A quantum dot of 14 unit cubes in two layers

Layer 1:
A B C
D E ·
F G ·

Layer 2:
· H I
J K L
M N ·

Layers are stacked along z, with x to the right and y up the page. Bound the lowest eigenvalue λ of the continuum −∇² in the union of A to N, with ψ = 0 on its surface. Then bound the probabilities of some well-occupied cubes.

Bounds, including those on probabilities, are rounded outwards (lower ones down, upper ones up). Gaps and the probabilities' ranges come from the printed bounds.

Enlarging the dot lowers λ, so the enclosing 3×3×2 box gives λ ≥ π²(1/9 + 1/9 + 1/4) ≥ 4.660. The ball of the same volume 14, with a radius just under 1.4952, lies lower too (Faber–Krahn), so λ ≥ π²/1.4952² ≥ 4.414. Along a wall-to-wall chord of length ℓ, the kinetic energy is at least π²/ℓ² per unit probability. Summed over the axis-parallel chords through a point, 1/ℓ² is 1/9 + 1/9 + 1/4 = 17/36 in B and K; 1/9 + 1/4 + 1/4 = 11/18 in D, E, F, G, H, J and N; 1/4 + 1/4 + 1/4 = 3/4 in I and M; 1/9 + 1/9 + 1 = 11/9 in A; 1/9 + 1/4 + 1 = 49/36 in C and L. So λ ≥ 17π²/36 ≥ 4.660.

A plane section, which costs at least its own lowest level (certified separately), can replace two of the chords. Each cube then pays for its section and for the chord normal to it.

normal | sections and their lower bounds | a cheapest cube | λ ≥
x | BEGHKN 3.56; ADFJM 4.69; CIL 9.58 | B: 3.56 + π²/9 | 4.65
y | ABCHI, DEJKL 4.69; FGMN 4.93 | A: 4.69 + π²/9 | 5.78
z | ABCDEFG 3.47; HIJKLMN 3.68 | B: 3.47 + π²/4 | 5.93

The inscribed 2×2×2 box DEFGJKMN gives λ ≤ 3π²/4 ≤ 7.403. A better trial state mixes the normalized ground states of four boxes, each extended by zero: u₁ on DEFGJKMN (2×2×2, level 7.403), u₂ on ABDEFG (2×3×1, level 13.44), u₃ on BEGHKN (1×3×2, level 13.44) and u₄ on HIKL (2×2×1, level 14.81). Where they overlap, (∫uᵢuⱼ, ∫∇uᵢ·∇uⱼ) is (0.486, 2.94) for u₁u₂ and u₁u₃; (0.0608, −0.150) for u₁u₄; (0.360, 2.18) for u₂u₃; (0.291, 1.77) for u₃u₄. These are rounded to the safe side, and ψ = 10u₁ + u₂ + u₃ + u₄ has ∫ψ² ≥ 124.958 and ∫|∇ψ|² ≤ 904.49, so λ ≤ 7.239.

Hersch's method gives each shared face its own number p, and adds p∫ψ² over that face to the energy on one side and −p∫ψ² on the other, which changes nothing in total. Each cube then separates into intervals with these Robin coefficients at their ends (∞ at walls), and λ is at least the lowest cube's level. The table gives each interval's two coefficients and its ground state, with rounded constants and coordinates measured within the cube, and adds up the exact levels, each rounded down.

cube | x ends: ground state | y | z | level ≥
A | (∞, −1.2): sinh(0.790x) | (−1.8, ∞): sinh(1.68(1−y)) | (∞, ∞): sin(πz) | −0.63 − 2.82 + 9.86 = 6.41
B | (1.2, 1.8): cos(1.53x − 0.66) | (−0.6, ∞): sin(1.05(1−y)) | (∞, 0.2): sin(1.69z) | 2.34 + 1.10 + 2.85 = 6.29
C | (−1.8, ∞): sinh(1.68(1−x)) | (∞, ∞): sin(πy) | (∞, −1.2): sinh(0.790z) | −2.82 + 9.86 − 0.63 = 6.41
D | (∞, −0.4): sin(1.26x) | (0.3, 1.8): cos(1.22y − 0.24) | (∞, 0.4): sin(1.79z) | 1.59 + 1.48 + 3.20 = 6.27
E | (0.4, ∞): sin(1.79(1−x)) | (0.5, 0.6): cos(1.00y − 0.46) | (∞, −0.2): sin(1.43z) | 3.20 + 1.00 + 2.05 = 6.25
F | (∞, −0.1): sin(1.50x) | (∞, −0.3): sin(1.35y) | (∞, −0.1): sin(1.50z) | 2.26 + 1.82 + 2.26 = 6.34
G | (0.1, ∞): sin(1.63(1−x)) | (∞, −0.5): sin(1.17y) | (∞, −0.1): sin(1.50z) | 2.66 + 1.35 + 2.26 = 6.27
H | (∞, 1.3): sin(2.12x) | (−1.1, ∞): sinh(0.553(1−y)) | (−0.2, ∞): sin(1.43(1−z)) | 4.49 − 0.31 + 2.05 = 6.23
I | (−1.3, ∞): sinh(0.978(1−x)) | (0.2, ∞): sin(1.69(1−y)) | (1.2, ∞): sin(2.09(1−z)) | −0.96 + 2.85 + 4.37 = 6.26
J | (∞, −0.5): sin(1.17x) | (0.5, ∞): sin(1.84(1−y)) | (−0.4, ∞): sin(1.26(1−z)) | 1.35 + 3.37 + 1.59 = 6.31
K | (0.5, 2.4): sin(1.39(1−x) + 0.53) | (0.6, 1.1): cos(1.20y − 0.46) | (0.2, ∞): sin(1.69(1−z)) | 1.93 + 1.44 + 2.85 = 6.22
L | (−2.4, ∞): sinh(2.36(1−x)) | (∞, −0.2): sin(1.43y) | (∞, ∞): sin(πz) | −5.56 + 2.05 + 9.86 = 6.35
M | (∞, −0.1): sin(1.50x) | (∞, −0.5): sin(1.17y) | (0.1, ∞): sin(1.63(1−z)) | 2.26 + 1.35 + 2.66 = 6.27
N | (0.1, ∞): sin(1.63(1−x)) | (∞, −0.6): sin(1.05y) | (0.1, ∞): sin(1.63(1−z)) | 2.66 + 1.10 + 2.66 = 6.42

Hence λ ≥ 6.22, set by K, which beats the planes' 5.93. Subdividing tightens this. Each row below uses the optimal p on its grid for the lower bound, and Rayleigh–Ritz with piecewise triquadratic functions for the upper one. Graded parts grow as 1:3:5 from both ends.

parts per side | numbers p | functions | lower | upper | gap/upper | time
1 | 22 | 47 | 6.29 | 6.90 | 8.8% | 8 ms
2 equal | 256 | 607 | 6.49 | 6.80 | 4.6% | 30 ms
4 equal | 2368 | 5951 | 6.62 | 6.77 | 2.2% | 0.5 s
4 graded | 2368 | 5951 | 6.659 | 6.755 | 1.4% | 0.5 s
6 graded | 8352 | 21407 | 6.700 | 6.749 | 0.73% | 5.4 s

Add a potential ±v where the ground state has probability P. As a trial state it gives λ(±v) ≤ λ ± vP, so with λ ≤ 6.749, Hersch's lower bounds on λ(+v) and λ(−v) confine P.

place | v | λ(+v) ≥ | λ(−v) ≥ | proved range of P | best trial state
K | 2 | 6.983 | 6.235 | 11.7% to 25.7% | 17.8%
E | 2 | 6.971 | 6.266 | 11.1% to 24.2% | 17.3%
D | 2 | 6.890 | 6.359 | 7.0% to 19.5% | 13.2%